Magnetization steps of spins 3/2 on a ring of 6

All 6 sites have spin s = 3/2. H = Σ J Sᵢ·Sⱼ over 6 bonds:
J = 1 on 1–2, 1–6, 2–3, 3–4, 4–5, 5–6
Bound the lowest energy E(S) of each total spin. With M the total Sᶻ, which M are provably the ground state's in H − hM?

Bounds on E(S) are rounded outwards (lower ones down, upper ones up). Gaps, steps and percentages come from the printed numbers.

The polarized state has E(9) = 6×2.25 = 13.5. A magnon Σ uᵢS⁻ᵢ lowers this by ε if εuᵢ = Σⱼ J sⱼ(uᵢ − uⱼ). Here Σⱼ J sⱼ is 3 on every site, which leads to ε(ε − 3/2)²(ε − 9/2)²(ε − 6) = 0. The largest ε is 6. With each spin split into 2s spins 1/2, magnons are bosons whose hard cores and SᶻSᶻ repulsion (J > 0) only raise the energy, so E(9 − k) ≥ 13.5 − 6k, and ε is the saturation field. A mode with this ε has u = 1 on {1,3,5} and −1 on {2,4,6}.

For S = 3, split H − 2M into solvable pieces, whose minima add up to a lower bound. S(A) sums the spins on the sites A, and a ⊗ b → c gives the sizes of two spins and of their sum. M′ is a piece's own M:
  S₁·S₂ − M′ is least at 3/2 ⊗ 3/2 → 0: −3.75 − 1×0 = −3.75; likewise S₁·S₆, S₂·S₃, S₃·S₄, S₄·S₅ and S₅·S₆
The pieces' fields total 2×1 = 2 on every site. The sum is −6×3.75 = −22.5, so at M = S, E(S) ≥ −22.5 + 2S.

A moment bound minimizes ⟨H⟩ requiring only ⟨O†O⟩ ≥ 0 for spin polynomials O of a given degree (at degree 3, scalars and vectors on connected sites), and that S² acts as S(S+1) in the moments used. From degree 2 it also uses two facts about a sector's lowest state: ⟨[H, Sᵢ·Sⱼ×Sₖ]⟩ = 0, and ⟨[O, [H, O]]⟩ ≥ 0 for O = Σ c Sᵢ·Sⱼ. At S = 3 the sizes are 3 (<0.1 s), 20 (<0.1 s) and 50 (<0.1 s) moments. Certified bounds on E(S), with the pieces retuned for each S:
S | multiplets | magnons ≥ | pieces ≥ | degree 1 ≥ | degree 2 ≥ | degree 3 ≥ | trial ≤
8 | 5 | 7.500 | 7.500 | 1.499 | 7.340 | 7.499 | 7.500
7 | 15 | 1.500 | 1.500 | −3.834 | 1.852 | 2.037 | 2.063
6 | 35 | −4.500 | −4.500 | −8.501 | −2.960 | −2.773 | −2.732
5 | 64 | −10.500 | −8.500 | −12.501 | −7.093 | −6.922 | −6.879
4 | 96 | −16.500 | −12.500 | −15.834 | −10.541 | −10.404 | −10.360
3 | 120 | −22.500 | −16.500 | −18.501 | −13.305 | −13.203 | −13.165
2 | 120 | −28.500 | −18.000 | −20.501 | −15.381 | −15.305 | −15.276
1 | 90 | −34.500 | −18.000 | −21.834 | −16.760 | −16.706 | −16.687
0 | 34 | −40.500 | −18.000 | −22.501 | −17.445 | −17.398 | −17.392

Relative to the spectrum's width, about 13.5 + 17.392 = 30.892, the worst gaps to the trial energies are 75% for magnons (at S = 0), 11% for pieces (at S = 3), 19% for degree 1 (at S = 8), 0.74% for degree 2 (at S = 6) and 0.14% for degree 3 (at S = 4).

M = S is lowest wherever its trial energy − hS is below the lower bound − hS′ of every other spin S′. That proves these steps below saturation:
  M = 0 between h = 0 and −16.706 + 17.392 = 0.686
  M = 1 between h = −16.687 + 17.398 = 0.711 and −15.305 + 16.687 = 1.382
  M = 2 between h = −15.276 + 16.706 = 1.43 and −13.203 + 15.276 = 2.073
  M = 3 between h = −13.165 + 15.305 = 2.14 and −10.404 + 13.165 = 2.761
  M = 4 between h = −10.36 + 13.203 = 2.843 and −6.922 + 10.36 = 3.438
  M = 5 between h = −6.879 + 10.404 = 3.525 and −2.773 + 6.879 = 4.106
  M = 6 between h = −2.732 + 6.922 = 4.19 and 2.037 + 2.732 = 4.769
  M = 7 between h = 2.063 + 2.773 = 4.836 and 7.5 − 2.063 = 5.437
  M = 8 between h = 7.5 − 2.037 = 5.463 and 13.5 − 7.5 = 6
The widest of these, at M = 0, spans 11% of the saturation field. The graph is bipartite, so Lieb–Mattis gives S = 0 at h = 0 without any numerics.